Band bottom of a rectangular array of antidots with plane group p2mg

A particle in the infinite continuum has H = −∇²/(4π²) + V. The cell is spanned by perpendicular vectors of lengths 1 and 1.5. With centres in fractional coordinates, V = 4 in discs of radius 0.2 centred at (0.05, 1/4), (0.45, 1/4), (0.55, 3/4) and (0.95, 3/4); V = 2 in discs of radius 0.1 centred at (0, 0) and (1/2, 0); and V = 0 elsewhere. Bound its least energy E₀.

Bounds are rounded outwards (lower ones down, upper ones up), and each term in a sum's upper bound is rounded up. Percentage widths come from the printed numbers.

The discs fill f = 4×π×0.2²/1.5 ≈ 0.335103 and 2×π×0.1²/1.5 ≈ 0.04189 of the cell. So ⟨V⟩ ≈ 1.42419, its variance is σ² ≈ 3.5009, and 0 ≤ E₀ ≤ 1.425. Wave vectors are listed in the reciprocal basis, so exp(2πi G·r) is periodic for integers G = (h, j), and |G|² = h² + (4/9)j². The ground state is periodic, and every wave but the constant has kinetic energy t = |G|² ≥ 4/9. Temple's bound fails, since 4/9 doesn't exceed ⟨V⟩. Capping all those t at 4/9 lowers H to 4/9 + V minus 4/9 times the projector on the constant. So E is a lower bound if 4/9 + V − E is positive, with harmonic mean at least 4/9. At E = 0.155 that mean is 1/(0.335103/(4/9 + 3.845) + 0.04189/(4/9 + 1.845) + 0.623007/(4/9 − 0.155)) ≈ 0.4447.

The Fourier coefficients are V(G) = Σ V f F S, where F = 2J₁(x)/x at x = 2π|G| × radius, and S is the mean of exp(−2πi G·r) over the centres. Let w sum |V(G)|² over a set of equivalent G, so that by Parseval the w total σ². Among the first shells, it vanishes for (1, 0) and (1, 2). Off the constant, H ≥ t, so by the Schur complement any E below 4/9 with Σ w/(t − E) ≤ ⟨V⟩ − E is a lower bound. Try E = −0.019, with F and w calculated from unrounded values:

G | count | t | x | F | S | w | w/(t + 0.019) ≤
(0, 1) | 2 | 4/9 | 0.84, 0.42 | 0.915, 0.978 | 0, 1 | 0.01343 | 0.0290
(1, 1) | 4 | 13/9 | 1.51, 0.76 | 0.741, 0.930 | −0.309, 0 | 0.37654 | 0.2573
(0, 2) | 2 | 16/9 | 1.68, 0.84 | 0.688, 0.915 | −1, 1 | 1.4291 | 0.7954
(2, 0) | 2 | 4 | 2.51, 1.26 | 0.393, 0.815 | 0.809, 1 | 0.48887 | 0.1217
(0, 3) | 2 | 4 | 2.51, 1.26 | 0.393, 0.815 | 0, 1 | 0.009328 | 0.0024
(2, 1) | 4 | 40/9 | 2.65, 1.32 | 0.345, 0.796 | 0, 1 | 0.01779 | 0.0040

The remaining 1.1658, or 33% of σ², has t ≥ 5 and adds at most 0.2323. The total, 1.4421, is under ⟨V⟩ − E ≥ 1.4431, so E₀ ≥ −0.019, which is worse than 0.155, and even than min V.

Now keep all waves below t = Λ, and write [g] for a function's matrix in them. Schur's bound subtracts ([V²] − [V]²)/(Λ − E) from [V]. Capping the kinetic energy at Λ replaces [V] by [1/(Λ + V − E)]⁻¹ − Λ + E, since a positive g is at least [1/g]⁻¹. Either way, E is a lower bound if t plus that matrix has no eigenvalue below E.

waves | Λ | Ritz (upper) | Schur | capped | width/(⟨V⟩ − E₀) | time
1 | 4/9 | 1.43 | −1.00 | 0.15 | 161% | 4 ms
9 | 16/9 | 0.98 | −0.23 | 0.46 | 66% | 6 ms
27 | 52/9 | 0.652 | 0.560 | 0.590 | 7.8% | 7 ms
65 | 136/9 | 0.639 | 0.616 | 0.619 | 2.5% | 13 ms
199 | 388/9 | 0.6325 | 0.6281 | 0.6283 | 0.53% | 73 ms
599 | 128 | 0.63109 | 0.63031 | 0.63032 | 0.097% | 0.6 s

So 0.63032 ≤ E₀ ≤ 0.63109. From 65 waves on, the width falls about as Λ^−1.5. The Ritz state has kinetic energy 0.40, and 5.6% and 0.37% of its weight in the two sets of discs, which fill 34% and 4.2%.

Second-order perturbation theory has Σw/t ≈ 0.03022 + 0.26068 + 0.80387 + 0.12222 + 0.00233 + 0.00400, plus at most 0.2332. Its energy, in [−0.033, 0.201], is provably too low.

At other strengths:

V scaled by | ⟨V⟩ | capped, one wave | E₀ from 199 waves
−1 | −1.424 | −3.717 | [−2.627, −2.614]
0.25 | 0.356 | 0.124 | [0.2834, 0.2840]
1 | 1.424 | 0.155 | [0.6283, 0.6325]
4 | 5.697 | 0.164 | [0.888, 0.910]